A sum of squares for the transverse-field Ising model on an infinite comb

Each site has a spin ½ with Pauli matrices X, Y, Z, and a string is a product of these. H is the sum of h over all shifts of the site numbers by multiples of 2. Enclose the ground-state energy per cell, e₀, for
  (a) h = −3Z₁Z₂ + 3Z₁Z₃ − 5X₁ − 2X₂
  (b) h = 3Z₁Z₂ − 2Z₁Z₃ − X₁ − 2X₂

Bounds are rounded outwards (lower ones down, upper ones up). Unless stated otherwise, percentages come from the rounded numbers as printed.

(a) Giving each term its own lowest eigenvalue, e₀ ≥ −13. The aim is to write the energy as a constant plus squares A†A, whose means cannot be negative. H is unchanged by shifts. Average the ground state over them, and write ≃ between operators that then have equal means. In A†A, two strings with real coefficients leave a cross term only if they commute, and a relative factor i reverses that. Take
  A₁ = 9 − 2Z₃Z₄ + 4Z₃Z₅ − 8X₃ + 2iY₁Z₃ − 2iY₃Z₄ − Z₄Z₅
    A₁†A₁ = 174 − 76Z₃Z₄ + 76Z₃Z₅ − 136X₃ − 34Z₄Z₅ − 32Y₁Y₃ ≃ 174 − 76Z₁Z₂ + 76Z₁Z₃ − 136X₁ − 34Z₂Z₃ − 32Y₁Y₃
  A₂ = 7 + 6Z₁Z₃ − 4X₃ − 4iY₁Z₃
    A₂†A₂ = 117 + 84Z₁Z₃ − 56X₃ − 48X₁ + 32Y₁Y₃ ≃ 117 + 84Z₁Z₃ − 104X₁ + 32Y₁Y₃
  A₃ = 2Z₁ − 4Z₂ − Z₃ + 3iY₂
    A₃†A₃ = 30 − 16Z₁Z₂ − 4Z₁Z₃ + 8Z₂Z₃ − 24X₂
Let W = A₁†A₁ + A₂†A₂ + 4A₃†A₃, and compare it with the energy term by term:
operator | coefficient in W | in 48h
Z₁Z₂ | −76 + 4·(−16) = −140 | −144
Z₁Z₃ | 76 + 84 + 4·(−4) = 144 | 144
X₁ | −136 − 104 = −240 | −240
X₂ | 4·(−24) = −96 | −96
Z₂Z₃ | −34 + 4·8 = −2 | 0
Y₁Y₃ | −32 + 32 = 0 | 0
1 | 174 + 117 + 4·30 = 411 | 0
So 48h ≃ W − 411 − 4Z₁Z₂ + 2Z₂Z₃. As ⟨W⟩ ≥ 0 and no string's mean exceeds 1 in size, e₀ ≥ (−411 − 4 − 2)/48 = −139/16 = −8.6875.

For an upper bound, take these blocks side by side (unnormalized, with Z = 1 on ↑), repeated every four sites:
  |↑↑⟩ + 2|↑↓⟩ + 2|↓↑⟩ + 6|↓↓⟩ on sites 1 and 2, with ⟨X₁⟩ = ⟨X₂⟩ = 28/45, ⟨Z₁⟩ = −7/9, ⟨Z₁Z₂⟩ = 29/45
  6|↑↑⟩ + 2|↑↓⟩ + 2|↓↑⟩ + |↓↓⟩ on sites 3 and 4, with ⟨X₃⟩ = ⟨X₄⟩ = 28/45, ⟨Z₃⟩ = 7/9, ⟨Z₃Z₄⟩ = 29/45
A term's mean is the product of its parts' means in the blocks. The terms of h and of its shift by 2 give e₀ ≤ [−3·(29/45) + 3·(−7/9)·(7/9) − 5·(28/45) − 2·(28/45) − 3·(29/45) + 3·(7/9)·(−7/9) − 5·(28/45) − 2·(28/45)]/2 = −1094/135 ≤ −8.1037.

Hence −8.6875 ≤ e₀ ≤ −8.1037, a gap of 7.2% of the trial energy's depth below the spectrum's mean (at 0). A ring of 12 sites gives −8.271 (uncertified). Of the unrounded lower bound's slack in that ring, in shares rounded to add up, the squares in turn hold 37%, 27%, 21%, and the leftover terms 15%.

(b) Term by term, e₀ ≥ −8. Average as before. Take
  A₁ = 10 + 6Z₁Z₂ − 6X₂ + iY₁Z₃ + 2Z₂Z₃
    A₁†A₁ = 177 + 120Z₁Z₂ − 120X₂ + 40Z₂Z₃ + 12X₁Z₂Z₃ + 24Z₁Z₃
  A₂ = 6 + Z₁Z₂ − 7Z₁Z₃ + iY₁Z₂ + 3iY₁Z₃ − 2Z₂Z₃
    A₂†A₂ = 100 + 40Z₁Z₂ − 88Z₁Z₃ − 32Z₂Z₃ − 40X₁ − 8X₁Z₂Z₃
Let W = 2A₁†A₁ + 3A₂†A₂:
operator | in W | in 120h
Z₁Z₂ | 2·120 + 3·40 = 360 | 360
Z₁Z₃ | 2·24 + 3·(−88) = −216 | −240
X₁ | 3·(−40) = −120 | −120
X₂ | 2·(−120) = −240 | −240
Z₂Z₃ | 2·40 + 3·(−32) = −16 | 0
X₁Z₂Z₃ | 2·12 + 3·(−8) = 0 | 0
1 | 2·177 + 3·100 = 654 | 0
So 120h ≃ W − 654 − 24Z₁Z₃ + 16Z₂Z₃. Thus e₀ ≥ (−654 − 24 − 16)/120 = −347/60 ≥ −5.7834.

For an upper bound, take these blocks side by side, repeated every two sites:
  |↑⟩ + 7|↓⟩ on site 1, with ⟨X₁⟩ = 7/25, ⟨Z₁⟩ = −24/25
  3|↑⟩ + |↓⟩ on site 2, with ⟨X₂⟩ = 3/5, ⟨Z₂⟩ = 4/5
This gives ⟨h⟩ = 3·(−24/25)·(4/5) − 2·(−24/25)·(−24/25) − 7/25 − 2·(3/5) = −5.6272.

Hence −5.7834 ≤ e₀ ≤ −5.6272, a gap of 2.8% of the trial energy's depth below the spectrum's mean (at 0). A ring of 12 sites gives −5.690. The squares hold 11%, 55%, and the leftover terms 34%.